Which orbitals need the T2′ condition

Example 1: the formamidinium ion, in the valence orbitals of 6-31G

The formamidinium ion (CH₅N₂⁺, SMILES NC=[NH2+], with its heavy atoms numbered from the left). Its nuclei are fixed at these points, in Å:
N1 0 −1.153 0.174
C 0 0 −0.432
N3 0 1.153 0.174
H4 0 −1.225 1.185
H5 0 −2.02 −0.346
H6 0 0 −1.519
H7 0 2.02 −0.346
H8 0 1.225 1.185
We keep 18 electrons in 17 localized RHF/6-31G valence orbitals, freeze 6 core electrons and leave out everything beyond the span of the intrinsic atomic orbitals (built on a minimal ANO-RCC basis). Filled in Hartree–Fock: 1 = σ(N1–C), 2 = π(N1–C), 3 = σ(N1–H4), 4 = σ(N1–H5), 5 = σ(C–N3), 6 = π(C–N3), 7 = σ(C–H6), 8 = σ(N3–H7), 9 = σ(N3–H8). Empty: 10 = σ*(N1–C), 11 = π*(N1–C–N3), 12 = σ*(N1–H4), 13 = σ*(N1–H5), 14 = σ*(C–N3), 15 = σ*(C–H6), 16 = σ*(N3–H7), 17 = σ*(N3–H8).

H is the Hamiltonian in these orbitals, defined by its integrals rounded to doubles, and E₀ is its lowest singlet energy, in this finite basis and not the continuum. Energies are in millihartree, measured from the Hartree–Fock energy, rounded to −149.40950 hartree. Hartree–Fock means the solution that our iterations reach, which need not be the lowest. Bounds are proved, rounding errors included, and other numbers are only computed. The bounds are rounded outwards, and the windows between them come from the printed numbers, as do percentages. A solve can stop short of its optimum, usually by under 0.1 millihartree, so two solves of the same program can differ slightly.

A lower bound L comes from a semidefinite program that writes H − L as a sum of squares, plus terms that vanish at this electron number and spin. The P, Q and G conditions supply the squares O†O in which O is a sum of terms a_p a_q (P), of terms a†_p a†_q (Q), or of terms a†_p a_q and a constant (G). The T2′ condition supplies (C + u)†(C + u) + (C + v)(C + v)†, whose three-body parts cancel. Here C is a sum of cubic terms a†_p a_q a_r, and u and v are sums of single annihilators. We use the doublet part of T2′, in which C has spin ½ and is a sum of terms E_pq a_r, where E_pq = a†_p↑ a_q↑ + a†_p↓ a_q↓. The dual program minimizes the energy over one- and two-electron density matrices that give the vanishing terms a zero mean and no allowed square a negative one. No real state need have these relaxed density matrices. A square's mean is a quadratic form in its coefficients, so each condition says that this form's matrix has no negative eigenvalue. To write it, we normal-order the terms with respect to Hartree–Fock, and count distinct products of spin-orbital operators as orthonormal.

An upper bound comes from a trial state, for which we try two or more choices of orbitals and starting point, suggested by a rough solve with T2′, and keep the most promising. Apart from the bound, we compute the state's second-order perturbation correction, from a random sample of its terms if there are too many to sum.

A selected-CI trial state of about 1 million determinants in localized orbitals gives E₀ ≤ −203.6, and second-order perturbation theory would lower its energy by 0.07. P, Q and G give E₀ ≥ −270.8, so the window between the bounds is 67.2 wide.

The whole T2′ matrix has rows for 17³ = 4913 index triples pqr. It gives E₀ ≥ −205.3, a window of 1.7. To see which orbitals it needs, we now allow only the triples with at least two indices in a set A, and let u and v range over all orbitals. Each round tries adding each group of orbitals to A, and also loosening the rule so that a triple needs one index fewer in A, and keeps the change that gains most per new triple. Where two tries are the same up to symmetry, we may solve just one. We stop once we have 94% of the whole matrix's gain or 70% of its triples, or when only one group is left. A group's change in occupation is the sum of |occupation − Hartree–Fock occupation| over its orbitals.
group | orbitals | change in occupation in the trial state | in the relaxed density matrices of P, Q and G
σ(N1–C) | 1, 10 | 0.043 | 0.058
π(N1–C) | 2 | 0.033 | 0.056
σ(N1–H4) | 3, 12 | 0.043 | 0.056
σ(N1–H5) | 4, 13 | 0.042 | 0.056
σ(C–N3) | 5, 14 | 0.043 | 0.058
π(C–N3) | 6 | 0.033 | 0.056
σ(C–H6) | 7, 15 | 0.044 | 0.061
σ(N3–H7) | 8, 16 | 0.042 | 0.056
σ(N3–H8) | 9, 17 | 0.043 | 0.056
π(N1–C–N3) | 11 | 0.065 | 0.099

Before trying a change, we find the lowest and the fifth-lowest eigenvalue of the enlarged T2′ matrix at the present relaxed density matrices, in thousandths. A negative eigenvalue is a violation, and any above −0.05 is shown as 0. We also find the excess pair energy: how much lower the relaxed density matrices put the mean of H's double excitations ij → ab, from occupied to empty orbitals, than the trial state does. It counts the excitations whose four indices would contain an allowed triple for the first time. We leave it out where it is negligible for every change, and altogether if the relaxed one-electron density matrix, with either none or all of the triples, is far from the trial state's.

Round 1, with A empty.
change | new triples | lowest eigenvalue | fifth | excess pair energy
σ(N1–C) | 188 | −4.7 | −3.2 | 11.2
π(N1–C) | 49 | 0 | 0 | 3.3
σ(N1–H4) | 188 | −5.2 | −3.2 | 5.5
σ(N1–H5) | 188 | −5.1 | −3.4 | 5.5
σ(C–N3) | 188 | −4.7 | −3.2 | 11.2
π(C–N3) | 49 | 0 | 0 | 3.3
σ(C–H6) | 188 | −5.2 | −3.7 | 7.4
σ(N3–H7) | 188 | −5.1 | −3.4 | 5.5
σ(N3–H8) | 188 | −5.2 | −3.2 | 5.5
π(N1–C–N3) | 49 | 0 | 0 | 5.6
Gains (here and below, from the unrounded bounds), largest first: σ(C–H6) 2.1, σ(N1–H4) 1.7, σ(N1–H5) 1.7, σ(N3–H7) 1.7, σ(N3–H8) 1.7, σ(N1–C) 1.6, σ(C–N3) 1.6, π(N1–C) 0.00, π(C–N3) 0.00, π(N1–C–N3) 0.00.
We add σ(C–H6), which allows 2³ + 3·2²·15 = 188 triples and gives E₀ ≥ −268.7, a window of 65.1.

Round 2, with A = {7, 15}.
change | new triples | lowest eigenvalue | fifth | excess pair energy
σ(N1–C) | 500 | −8.3 | −6.9 | 13.9
π(N1–C) | 217 | −3.9 | −2.8 | 5.2
σ(N1–H4) | 500 | −8.5 | −5.7 | 7.2
σ(N1–H5) | 500 | −6.5 | −5.1 | 6.6
σ(C–N3) | 500 | −8.3 | −6.9 | 13.9
π(C–N3) | 217 | −3.9 | −2.8 | 5.2
σ(N3–H7) | 500 | −6.5 | −5.1 | 6.6
σ(N3–H8) | 500 | −8.5 | −5.7 | 7.2
π(N1–C–N3) | 217 | −4.0 | −3.0 | 8.5
looser rule | 1350 | −14.5 | −9.6 | 9.9
Gains, largest first: looser rule 11.1, σ(N1–C) 6.2, σ(C–N3) 6.2, σ(N1–H4) 3.6, σ(N3–H8) 3.6, σ(N1–H5) 3.3, σ(N3–H7) 3.3, π(N1–C–N3) 1.7, π(N1–C) 1.1, π(C–N3) 1.1.
We add σ(N1–C), which allows 4³ + 3·4²·13 = 688 triples and gives E₀ ≥ −262.5, a window of 58.9.

Round 3, with A = {1, 7, 10, 15}.
change | new triples | lowest eigenvalue | fifth | excess pair energy
π(N1–C) | 337 | −4.6 | −3.6 | 5.7
σ(N1–H4) | 716 | −10.0 | −6.9 | 8.8
σ(N1–H5) | 716 | −9.1 | −7.0 | 8.3
σ(C–N3) | 716 | −7.8 | −6.3 | 11.5
π(C–N3) | 337 | −5.5 | −3.2 | 6.6
σ(N3–H7) | 716 | −10.4 | −5.9 | 8.2
σ(N3–H8) | 716 | −11.1 | −5.8 | 8.0
π(N1–C–N3) | 337 | −5.8 | −3.0 | 10.8
looser rule | 2028 | −14.1 | −9.6 | 13.8
Gains, largest first: looser rule 21.5, σ(C–N3) 8.1, σ(N1–H4) 7.6, σ(N1–H5) 7.5, σ(N3–H7) 5.2, σ(N3–H8) 5.1, π(N1–C–N3) 4.1, π(N1–C) 2.7, π(C–N3) 2.5.
We add π(N1–C–N3), which allows 5³ + 3·5²·12 = 1025 triples and gives E₀ ≥ −258.5, a window of 54.9.

Round 4, with A = {1, 7, 10, 11, 15}.
change | new triples | lowest eigenvalue | fifth | excess pair energy
π(N1–C) | 379 | −8.3 | −4.9 | 4.4
σ(N1–H4) | 788 | −11.3 | −7.6 | 8.7
σ(N1–H5) | 788 | −10.7 | −8.3 | 9.0
σ(C–N3) | 788 | −10.5 | −7.0 | 12.9
π(C–N3) | 379 | −8.2 | −4.9 | 6.2
σ(N3–H7) | 788 | −10.8 | −6.6 | 8.1
σ(N3–H8) | 788 | −11.5 | −6.6 | 8.2
looser rule | 2160 | −15.1 | −12.0 | 15.0
Gains, largest first: looser rule 25.9, σ(C–N3) 11.1, σ(N1–H5) 10.1, σ(N1–H4) 9.9, σ(N3–H7) 7.2, σ(N3–H8) 7.1, π(C–N3) 5.5, π(N1–C) 4.4.
We add π(C–N3), which allows 6³ + 3·6²·11 = 1404 triples and gives E₀ ≥ −253.0, a window of 49.4.

Round 5, with A = {1, 6, 7, 10, 11, 15}.
change | new triples | lowest eigenvalue | fifth | excess pair energy
π(N1–C) | 409 | −8.8 | −5.6 | 4.8
σ(N1–H4) | 836 | −11.0 | −8.3 | 8.4
σ(N1–H5) | 836 | −10.0 | −8.6 | 8.6
σ(C–N3) | 836 | −9.7 | −7.0 | 10.1
σ(N3–H7) | 836 | −10.3 | −6.3 | 6.3
σ(N3–H8) | 836 | −11.0 | −6.7 | 6.3
looser rule | 2178 | −15.8 | −11.0 | 10.7
Gains, largest first: looser rule 26.3, σ(C–N3) 11.0, σ(N1–H5) 10.5, σ(N1–H4) 10.4, σ(N3–H7) 7.7, σ(N3–H8) 7.6, π(N1–C) 5.8.
We add π(N1–C), which allows 7³ + 3·7²·10 = 1813 triples and gives E₀ ≥ −247.2, a window of 43.6.

Round 6, with A = {1, 2, 6, 7, 10, 11, 15}.
change | new triples | lowest eigenvalue | fifth | excess pair energy
σ(N1–H4) | 860 | −9.2 | −6.5 | 5.7
σ(N1–H5) | 860 | −8.5 | −6.9 | 5.6
σ(C–N3) | 860 | −9.1 | −6.1 | 8.0
σ(N3–H7) | 860 | −9.7 | −5.9 | 5.8
σ(N3–H8) | 860 | −10.1 | −6.1 | 5.8
looser rule | 2100 | −14.7 | −8.9 | 6.2
Gains, largest first: looser rule 23.3, σ(C–N3) 10.5, σ(N1–H5) 9.9, σ(N1–H4) 9.8, σ(N3–H7) 7.4, σ(N3–H8) 7.4.
We add σ(C–N3), which allows 9³ + 3·9²·8 = 2673 triples and gives E₀ ≥ −236.7, a window of 33.1.

Round 7, with A = {1, 2, 5–7, 10, 11, 14, 15}.
change | new triples | lowest eigenvalue | fifth | excess pair energy
σ(N1–H4) | 836 | −7.8 | −5.9 | 4.9
σ(N1–H5) | 836 | −7.7 | −5.8 | 5.0
σ(N3–H7) | 836 | −7.7 | −5.8 | 5.0
σ(N3–H8) | 836 | −7.8 | −5.9 | 4.9
looser rule | 1728 | −8.5 | −6.6 | 5.9
Gains, largest first: looser rule 20.8, σ(N1–H5) 9.8, σ(N3–H7) 9.8, σ(N1–H4) 9.7, σ(N3–H8) 9.7.
We loosen the rule to at least one index in A, which allows 17³ − 8³ = 4401 triples and gives E₀ ≥ −215.9, a window of 12.3.

So 90% of the triples gain 54.9 of the possible 65.5, or 84%.

Example 2: formamidine, in the valence orbitals of 6-31G

The definitions and methods carry over from above, with every symbol now referring to this example.

Formamidine (CH₄N₂, SMILES NC=N, with its heavy atoms numbered from the left). Its nuclei are fixed at these points, in Å:
N1 0.029 0.176 −1.102
C −0.003 −0.422 0.121
N3 −0.004 0.121 1.255
H4 −0.059 1.177 −1.164
H5 −0.099 −0.353 −1.946
H6 0.002 −1.507 0.084
H7 −0.003 1.14 1.234
We keep 18 electrons in 16 localized RHF/6-31G valence orbitals, freeze 6 core electrons and leave out everything beyond the span of the intrinsic atomic orbitals (built on a minimal ANO-RCC basis). Filled in Hartree–Fock: 1 = p(N1), 2 = σ(N1–C), 3 = σ(N1–H4), 4 = σ(N1–H5), 5 = σ(C–N3), 6 = π(C–N3), 7 = σ(C–H6), 8 = sp(N3), 9 = σ(N3–H7). Empty: 10 = σ*(N1–C), 11 = σ*(N1–H4), 12 = σ*(N1–H5), 13 = σ*(C–N3), 14 = π*(C–N3), 15 = σ*(C–H6), 16 = σ*(N3–H7).

Energies are in millihartree, measured from the Hartree–Fock energy, rounded to −149.00694 hartree.

A selected-CI trial state of about 1 million determinants in localized orbitals gives E₀ ≤ −192.1, and second-order perturbation theory would lower its energy by 0.04. P, Q and G give E₀ ≥ −249.1, so the window between the bounds is 57.0 wide.

The whole T2′ matrix has rows for 16³ = 4096 index triples pqr. It gives E₀ ≥ −193.7, a window of 1.6. To see which orbitals it needs, we now allow only the triples with at least two indices in a set A, and let u and v range over all orbitals. Each round tries adding each group of orbitals to A, and keeps the change that gains most.
group | orbitals | change in occupation in the trial state | in the relaxed density matrices of P, Q and G
p(N1) | 1 | 0.016 | 0.033
σ(N1–C) | 2, 10 | 0.046 | 0.061
σ(N1–H4) | 3, 11 | 0.043 | 0.057
σ(N1–H5) | 4, 12 | 0.042 | 0.057
σ(C–N3) | 5, 13 | 0.041 | 0.052
π(C–N3) | 6, 14 | 0.134 | 0.182
σ(C–H6) | 7, 15 | 0.045 | 0.061
sp(N3) | 8 | 0.010 | 0.023
σ(N3–H7) | 9, 16 | 0.049 | 0.061

Round 1, with A empty.
change | new triples | lowest eigenvalue | fifth | excess pair energy
p(N1) | 46 | 0 | 0 | 2.5
σ(N1–C) | 176 | −4.1 | −3.0 | 10.9
σ(N1–H4) | 176 | −5.3 | −3.6 | 5.3
σ(N1–H5) | 176 | −4.9 | −3.8 | 5.3
σ(C–N3) | 176 | −3.1 | −1.6 | 9.0
π(C–N3) | 176 | −6.3 | −2.8 | 14.1
σ(C–H6) | 176 | −4.5 | −3.6 | 7.0
sp(N3) | 46 | 0 | 0 | 2.4
σ(N3–H7) | 176 | −4.7 | −2.6 | 4.7
Gains (here and below, from the unrounded bounds), largest first: σ(C–H6) 1.9, σ(N1–H4) 1.4, σ(N1–H5) 1.4, σ(N3–H7) 1.3, σ(N1–C) 1.2, π(C–N3) 0.88, σ(C–N3) 0.86, p(N1) 0.01, sp(N3) 0.01.
We add σ(C–H6), which allows 2³ + 3·2²·14 = 176 triples and gives E₀ ≥ −247.2, a window of 55.1.

Round 2, with A = {7, 15}.
change | new triples | lowest eigenvalue | fifth | excess pair energy
p(N1) | 202 | −3.3 | −2.1 | 3.6
σ(N1–C) | 464 | −7.9 | −6.8 | 13.9
σ(N1–H4) | 464 | −8.7 | −6.0 | 6.8
σ(N1–H5) | 464 | −6.7 | −5.0 | 6.2
σ(C–N3) | 464 | −7.9 | −5.9 | 11.8
π(C–N3) | 464 | −8.0 | −6.4 | 14.1
sp(N3) | 202 | −2.9 | −2.1 | 4.0
σ(N3–H7) | 464 | −8.4 | −5.2 | 7.0
Gains, largest first: σ(N1–C) 5.6, σ(C–N3) 5.3, π(C–N3) 5.0, σ(N3–H7) 3.7, σ(N1–H4) 3.1, σ(N1–H5) 2.8, sp(N3) 1.1, p(N1) 0.61.
We add σ(N1–C), which allows 4³ + 3·4²·12 = 640 triples and gives E₀ ≥ −241.6, a window of 49.5.

Round 3, with A = {2, 7, 10, 15}.
change | new triples | lowest eigenvalue | fifth | excess pair energy
p(N1) | 310 | −3.9 | −2.9 | 4.7
σ(N1–H4) | 656 | −9.8 | −7.6 | 8.7
σ(N1–H5) | 656 | −8.7 | −7.5 | 8.3
σ(C–N3) | 656 | −6.1 | −4.8 | 9.4
π(C–N3) | 656 | −8.5 | −6.3 | 13.4
sp(N3) | 310 | −3.6 | −2.8 | 5.9
σ(N3–H7) | 656 | −10.0 | −5.6 | 8.1
Gains, largest first: π(C–N3) 9.4, σ(N1–H4) 7.5, σ(C–N3) 7.5, σ(N1–H5) 7.4, σ(N3–H7) 5.7, sp(N3) 2.7, p(N1) 1.9.
We add π(C–N3), which allows 6³ + 3·6²·10 = 1296 triples and gives E₀ ≥ −232.2, a window of 40.1.

Round 4, with A = {2, 6, 7, 10, 14, 15}.
change | new triples | lowest eigenvalue | fifth | excess pair energy
p(N1) | 370 | −6.4 | −4.5 | 4.0
σ(N1–H4) | 752 | −10.1 | −7.6 | 8.1
σ(N1–H5) | 752 | −9.4 | −7.8 | 8.2
σ(C–N3) | 752 | −6.1 | −5.1 | 7.7
sp(N3) | 370 | −3.6 | −2.9 | 3.8
σ(N3–H7) | 752 | −9.7 | −6.0 | 5.9
Gains, largest first: σ(N1–H5) 9.9, σ(N1–H4) 9.8, σ(C–N3) 9.2, σ(N3–H7) 7.9, p(N1) 4.1, sp(N3) 3.5.
We add σ(N1–H5), which allows 8³ + 3·8²·8 = 2048 triples and gives E₀ ≥ −222.3, a window of 30.2.

Round 5, with A = {2, 4, 6, 7, 10, 12, 14, 15}.
change | new triples | lowest eigenvalue | fifth | excess pair energy
p(N1) | 382 | −4.9 | −3.2 | 2.1
σ(N1–H4) | 752 | −7.5 | −5.6 | 3.7
σ(C–N3) | 752 | −5.8 | −4.6 | 6.6
sp(N3) | 382 | −3.5 | −2.3 | 3.4
σ(N3–H7) | 752 | −9.6 | −5.9 | 5.9
Gains, largest first: σ(N1–H4) 9.7, σ(C–N3) 9.2, σ(N3–H7) 8.3, p(N1) 3.8, sp(N3) 3.6.
We add σ(N1–H4), which allows 10³ + 3·10²·6 = 2800 triples and gives E₀ ≥ −212.6, a window of 20.5.

Round 6, with A = {2–4, 6, 7, 10–12, 14, 15}.
change | new triples | lowest eigenvalue | fifth | excess pair energy
p(N1) | 346 | −3.5 | −1.7 | 0.5
σ(C–N3) | 656 | −5.1 | −3.7 | 5.7
sp(N3) | 346 | −3.3 | −2.2 | 3.1
σ(N3–H7) | 656 | −8.1 | −5.1 | 5.2
Gains, largest first: σ(C–N3) 8.5, σ(N3–H7) 8.3, sp(N3) 3.4, p(N1) 3.0.
We add σ(C–N3), which allows 12³ + 3·12²·4 = 3456 triples and gives E₀ ≥ −204.1, a window of 12.0.

So 84% of the triples gain 45.0 of the possible 55.4, or 81%.

Example 3: aminoacetonitrile with its C2–C3 bond stretched to 1.65 Å, in the valence orbitals of 6-31G

The definitions and methods carry over from above, with every symbol now referring to this example.

Aminoacetonitrile (C₂H₄N₂, SMILES NCC#N, with its heavy atoms numbered from the left), with its C2–C3 bond stretched from 1.45 to 1.65 Å. Its nuclei are fixed at these points, in Å:
N1 −0.394 1.604 0
C2 0.673 0.614 0
C3 0.113 −0.938 0
N4 −0.37 −1.975 0
H5 −0.982 1.497 −0.82
H6 −0.982 1.497 0.82
H7 1.295 0.768 0.889
H8 1.295 0.768 −0.889
We keep 22 electrons in 20 localized RHF/6-31G valence orbitals, freeze 8 core electrons and leave out everything beyond the span of the intrinsic atomic orbitals (built on a minimal ANO-RCC basis). Filled in Hartree–Fock: 1 = sp(N1), 2 = σ(N1–C2), 3 = σ(N1–H5), 4 = σ(N1–H6), 5 = σ(C2–C3), 6 = σ(C2–H7), 7 = σ(C2–H8), 8 = σ(C3–N4), 9 = π(C3–N4), 10 = πz(C3–N4), 11 = sp(N4). Empty: 12 = σ*(N1–C2), 13 = σ*(N1–H5), 14 = σ*(N1–H6), 15 = σ*(C2–C3), 16 = σ*(C2–H7), 17 = σ*(C2–H8), 18 = σ*(C3–N4), 19 = π*(C3–N4), 20 = πz*(C3–N4).

Energies are in millihartree, measured from the Hartree–Fock energy, rounded to −186.84151 hartree.

A selected-CI trial state of about 1 million determinants in localized orbitals gives E₀ ≤ −277.0, and second-order perturbation theory would lower its energy by 0.38. P, Q and G give E₀ ≥ −351.9, so the window between the bounds is 74.9 wide.

The whole T2′ matrix has rows for 20³ = 8000 index triples pqr. It gives E₀ ≥ −280.1, a window of 3.1. To see which orbitals it needs, we now allow only the triples with all three indices in a set A, and let u and v range over all orbitals. Each round tries adding each group of orbitals to A, and keeps the change that gains most. Where two tries are the same up to symmetry, we may solve just one.
group | orbitals | change in occupation in the trial state | in the relaxed density matrices of P, Q and G
sp(N1) | 1 | 0.008 | 0.028
σ(N1–C2) | 2, 12 | 0.056 | 0.078
σ(N1–H5) | 3, 13 | 0.046 | 0.059
σ(N1–H6) | 4, 14 | 0.046 | 0.059
σ(C2–C3) | 5, 15 | 0.071 | 0.105
σ(C2–H7) | 6, 16 | 0.047 | 0.068
σ(C2–H8) | 7, 17 | 0.047 | 0.068
σ(C3–N4) | 8, 18 | 0.034 | 0.042
π(C3–N4) | 9, 19 | 0.138 | 0.177
πz(C3–N4) | 10, 20 | 0.138 | 0.173
sp(N4) | 11 | 0.011 | 0.022

We start with π(C3–N4) and πz(C3–N4), where the trial state changes the occupations most. That allows 4³ = 64 triples and gives E₀ ≥ −351.6, a window of 74.6.

Round 1, with A = {9, 10, 19, 20}.
change | new triples | lowest eigenvalue | fifth | excess pair energy
sp(N1) | 61 | −0.2 | 0 | 0.5
σ(N1–C2) | 152 | −2.5 | −1.5 | 4.2
σ(N1–H5) | 152 | −1.7 | −0.6 | 2.7
σ(N1–H6) | 152 | −1.7 | −0.6 | 2.7
σ(C2–C3) | 152 | −8.5 | −7.0 | 14.6
σ(C2–H7) | 152 | −2.8 | −1.9 | 4.5
σ(C2–H8) | 152 | −2.8 | −1.9 | 4.5
σ(C3–N4) | 152 | −3.8 | −2.2 | 9.9
sp(N4) | 61 | −2.3 | −1.8 | 4.0
Gains (here and below, from the unrounded bounds), largest first: σ(C2–C3) 2.3, σ(C3–N4) 1.4, sp(N4) 0.18, σ(N1–C2) 0.07, σ(C2–H7) 0.05, σ(C2–H8) 0.05, sp(N1) 0.02, σ(N1–H5) 0.01, σ(N1–H6) 0.01.
We add σ(C2–C3), which allows 6³ = 216 triples and gives E₀ ≥ −349.3, a window of 72.3.

Round 2, with A = {5, 9, 10, 15, 19, 20}.
change | new triples | lowest eigenvalue | fifth | excess pair energy
sp(N1) | 127 | −4.4 | −1.8 | 1.1
σ(N1–C2) | 296 | −6.8 | −4.1 | 7.9
σ(N1–H5) | 296 | −3.6 | −2.1 | 3.2
σ(N1–H6) | 296 | −3.6 | −2.1 | 3.2
σ(C2–H7) | 296 | −10.1 | −5.0 | 7.1
σ(C2–H8) | 296 | −10.1 | −5.0 | 7.1
σ(C3–N4) | 296 | −8.9 | −6.7 | 9.2
sp(N4) | 127 | −6.4 | −5.1 | 3.2
Gains, largest first: σ(C3–N4) 7.6, σ(C2–H7) 2.1, σ(C2–H8) 2.1, sp(N4) 1.9, σ(N1–C2) 1.4, sp(N1) 0.45, σ(N1–H5) 0.14, σ(N1–H6) 0.14.
We add σ(C3–N4), which allows 8³ = 512 triples and gives E₀ ≥ −341.7, a window of 64.7.

Round 3, with A = {5, 8–10, 15, 18–20}.
change | new triples | lowest eigenvalue | fifth | excess pair energy
sp(N1) | 217 | −4.2 | −2.4 | 1.1
σ(N1–C2) | 488 | −7.6 | −5.2 | 7.9
σ(N1–H5) | 488 | −8.0 | −5.8 | 3.2
σ(N1–H6) | 488 | −8.0 | −5.8 | 3.2
σ(C2–H7) | 488 | −13.1 | −7.2 | 7.1
σ(C2–H8) | 488 | −13.1 | −7.2 | 7.1
sp(N4) | 217 | −7.1 | −4.8 | 2.3
Gains, largest first: sp(N4) 6.8, σ(C2–H7) 3.3, σ(C2–H8) 3.3, σ(N1–C2) 2.7, sp(N1) 0.96, σ(N1–H5) 0.30, σ(N1–H6) 0.30.
We add sp(N4), which allows 9³ = 729 triples and gives E₀ ≥ −334.9, a window of 57.9.

Round 4, with A = {5, 8–11, 15, 18–20}.
change | new triples | lowest eigenvalue | fifth | excess pair energy
sp(N1) | 271 | −5.7 | −3.8 | 1.0
σ(N1–C2) | 602 | −9.5 | −7.3 | 7.7
σ(N1–H5) | 602 | −10.7 | −9.1 | 3.2
σ(N1–H6) | 602 | −10.7 | −9.1 | 3.2
σ(C2–H7) | 602 | −14.8 | −8.9 | 7.0
σ(C2–H8) | 602 | −14.8 | −8.9 | 7.0
Gains, largest first: σ(C2–H7) 3.9, σ(C2–H8) 3.9, σ(N1–C2) 3.3, sp(N1) 1.4, σ(N1–H5) 0.50, σ(N1–H6) 0.50.
We add σ(C2–H7), which allows 11³ = 1331 triples and gives E₀ ≥ −331.0, a window of 54.0.

Round 5, with A = {5, 6, 8–11, 15, 16, 18–20}.
change | new triples | lowest eigenvalue | fifth | excess pair energy
sp(N1) | 397 | −6.1 | −4.3 | 1.3
σ(N1–C2) | 866 | −12.2 | −9.2 | 13.6
σ(N1–H5) | 866 | −13.2 | −9.5 | 3.8
σ(N1–H6) | 866 | −11.8 | −10.2 | 3.6
σ(C2–H8) | 866 | −18.1 | −9.7 | 11.5
Gains, largest first: σ(C2–H8) 8.3, σ(N1–C2) 6.8, sp(N1) 2.0, σ(N1–H5) 1.3, σ(N1–H6) 0.97.
We add σ(C2–H8), which allows 13³ = 2197 triples and gives E₀ ≥ −322.7, a window of 45.7.

Round 6, with A = {5–11, 15–20}.
change | new triples | lowest eigenvalue | fifth | excess pair energy
sp(N1) | 547 | −6.1 | −4.4 | 1.7
σ(N1–C2) | 1178 | −15.1 | −10.6 | 9.8
σ(N1–H5) | 1178 | −16.2 | −10.2 | 4.3
σ(N1–H6) | 1178 | −16.2 | −10.3 | 4.3
Gains, largest first: σ(N1–C2) 15.8, sp(N1) 3.0, σ(N1–H5) 2.3, σ(N1–H6) 2.3.
We add σ(N1–C2), which allows 15³ = 3375 triples and gives E₀ ≥ −306.9, a window of 29.9.

Round 7, with A = {2, 5–12, 15–20}.
change | new triples | lowest eigenvalue | fifth | excess pair energy
sp(N1) | 721 | −5.7 | −4.2 | 2.3
σ(N1–H5) | 1538 | −18.9 | −9.6 | 5.9
σ(N1–H6) | 1538 | −18.9 | −9.6 | 5.9
Gains, largest first: σ(N1–H5) 5.7, σ(N1–H6) 5.7, sp(N1) 4.9.
We add σ(N1–H5), which allows 17³ = 4913 triples and gives E₀ ≥ −301.2, a window of 24.2.

Round 8, with A = {2, 3, 5–13, 15–20}.
change | new triples | lowest eigenvalue | fifth | excess pair energy
sp(N1) | 919 | −4.9 | −3.6 | 4.8
σ(N1–H6) | 1946 | −19.1 | −9.4 | 7.9
Gains, largest first: σ(N1–H6) 13.3, sp(N1) 6.5.
We add σ(N1–H6), which allows 19³ = 6859 triples and gives E₀ ≥ −287.8, a window of 10.8.

So 86% of the triples gain 64.1 of the possible 71.8, or 89%.